Relaxation rate of a kinetically constrained three-state chain

In equilibrium the sites of an infinite chain independently hold 0, 1 or 2, with probabilities 1/6, 1/2 and 1/3. Site i is redrawn at rate 1 in the surroundings 0·0, 0·1, 0·2, 1·0, 1·1, 2·1, 2·2 (the dot is site i), and is frozen otherwise. Bound the generator's gap Δ.

All bounds are rounded outwards (lower ones down, upper ones up). The percentage width comes from the printed bounds, as does the percentage after “at least”, which is rounded down.

Minus the generator is H = Σhᵢ, where hᵢ = g(1 − average over site i), and the rate g depends on the context, which is written with a dot for that site. A site with 1 on its right is always mobile, so that string can spread to free any site, and only constants are invariant.

On 2 free sites (in parentheses) between fixed ones, the slowest blocks of H are
0(00,01,02,10,11,12,20,21,22)2: [[10,−3,−2,−3,0,0,−2,0,0], [−1,8,−2,0,−3,0,0,−2,0], [−1,−3,9,0,0,−3,0,0,−2], [−1,0,0,3,0,0,−2,0,0], [0,−1,0,0,3,0,0,−2,0], [0,0,−1,0,0,3,0,0,−2], [−1,0,0,−3,0,0,9,−3,−2], [0,−1,0,0,−3,0,−1,7,−2], [0,0,−1,0,0,−3,−1,−3,8]]/6, characteristic polynomial x(x − 1)²(x − 2)²(2x² − 4x + 1)², eigenvalues 0, (2 − √2)/2 (×2), 1 (×2), (2 + √2)/2 (×2), 2 (×2)
1(00,01,02,10,11,20,21,22)2: [[10,−3,−2,−3,0,−2,0,0], [−1,8,−2,0,−3,0,−2,0], [−1,−3,4,0,0,0,0,0], [−1,0,0,3,0,−2,0,0], [0,−1,0,0,3,0,−2,0], [−1,0,0,−3,0,9,−3,−2], [0,−1,0,0,−3,−1,7,−2], [0,0,0,0,0,−1,−3,4]]/6, characteristic polynomial x(x − 2)(6x² − 12x + 5)(2x² − 4x + 1)(3x² − 6x + 2), eigenvalues 0, (2 − √2)/2, (3 − √3)/3, (6 − √6)/6, (6 + √6)/6, …

Upper bounds. A test function Σₓe^(ikx)uₓ gives Δ ≤ f/S, its Dirichlet form over its variance, per site. Below, [w] is 1 where the string w occurs and 0 elsewhere. For u = [12] at k = π, f sums probability × rate × |change|² over one direction of each move that contributes: 0(1→0)2 1/36 × 1/6 × 1; 0(2→1)2 1/54 × 1/2 × 1; 1(2→0)0 1/36 × 1/6 × 1; 1(2→0)1 1/12 × 1/6 × 1; 1(2→1)0 1/36 × 1/2 × 1; 1(2→1)1 1/12 × 1/2 × 1; 2(1→0)2 1/18 × 1/6 × 1; 2(2→1)2 1/27 × 1/2 × 1. S is the Fourier sum of the covariances at all distances. The best few distinct bounds from each length of string, with k the best multiple of π/2 or π/3 for each u:
u | mean | covariance at distance 0, 1, … | k | S | f | Δ ≤
[0] | 1/6 | 5/36 | 0 | 5/36 | 35/324 | 7/9
[10] | 1/12 | 11/144, −1/144 | 0 | 1/16 | 13/216 | 26/27
[12] | 1/6 | 5/36, −1/36 | π | 7/36 | 25/216 | 25/42
[112] | 1/12 | 11/144, −1/144, −1/144 | π | 11/144 | 7/108 | 28/33
[122] | 1/18 | 17/324, −1/324, −1/324 | π | 17/324 | 25/648 | 25/34
Optimizing u on 1, 2, 3, 4, 5 sites (2, 6, 18, 54, 162 parameters, 0.1 s) gives Δ ≤ 7/9, 0.551, 0.388, 0.364, 0.359 at k = 0, π, π, π, π.

Lower bounds. Let εₘ be the least nonzero level of m consecutive terms with the worst fixed boundary. Terms more than 1 apart commute, so their products are ≥ 0, and ‖h‖ ≤ 1. Squaring the block and adding its translates, as Knabe did, then gives Δ ≥ (mεₘ − 1)/(m − 1), which no length below makes positive. More flexibly, a semidefinite program makes Σᵢⱼhᵢhⱼ/(m − |i − j|) − γΣhᵢ/m + Y⊗1 − 1⊗Y ≥ 0 on the block, where Y acts on the excited states of m − 1 terms, within each class of strings that they connect. Over all translates Y cancels and only distant products are missing, so H² ≥ γH and Δ ≥ γ.
m | largest matrix | εₘ ≥ | that boundary | unknowns in Y | γ | seconds
2 | 9 | 0.2928 | 0…2 | 21 | fails (≈ −0.22) | 0.03
3 | 27 | 0.1147 | 1…2 | 292 | 0.0344 | 0.1
4 | 81 | 0.1110 | 1…0 | 3108 | 0.314 | 6
5 | 243 | 0.1006 | 1…0 | – | not run | 0.2

What mattered at m = 3. Each version of that inequality is limited by a worst block state (uncertified), whose products at distance 0, 1, … add up to about the best γ, in units of its energy. With Y = 0 it has 22, 51, 27% of its energy on successive terms, whereas Y forces equal shares.
version | % of its energy in the leading contexts | products by distance | γ
Y = 0 | 2·2: 32, 1·1: 22, 0·2: 21, 1·0: 12, the rest: 13 | 1.000, −1.331, 0.011 | none
no products beyond distance 1 | 2·2: 45, 0·2: 27, 2·1: 11, 1·0: 7, the rest: 10 | 1.000, −1.097 | none
full | 2·2: 33, 2·1: 25, 0·2: 19, 1·1: 12, the rest: 11 | 1.0000, −1.0127, 0.0471 | 0.0344

So 0.314 ≤ Δ ≤ 0.359, a width of 13% of the upper bound. The level ε₅ ≤ 0.1007, with 13, 37, 34, 13, 3% of its energy on successive terms, lies at least 67% below Δ: the ends put it inside the bulk gap.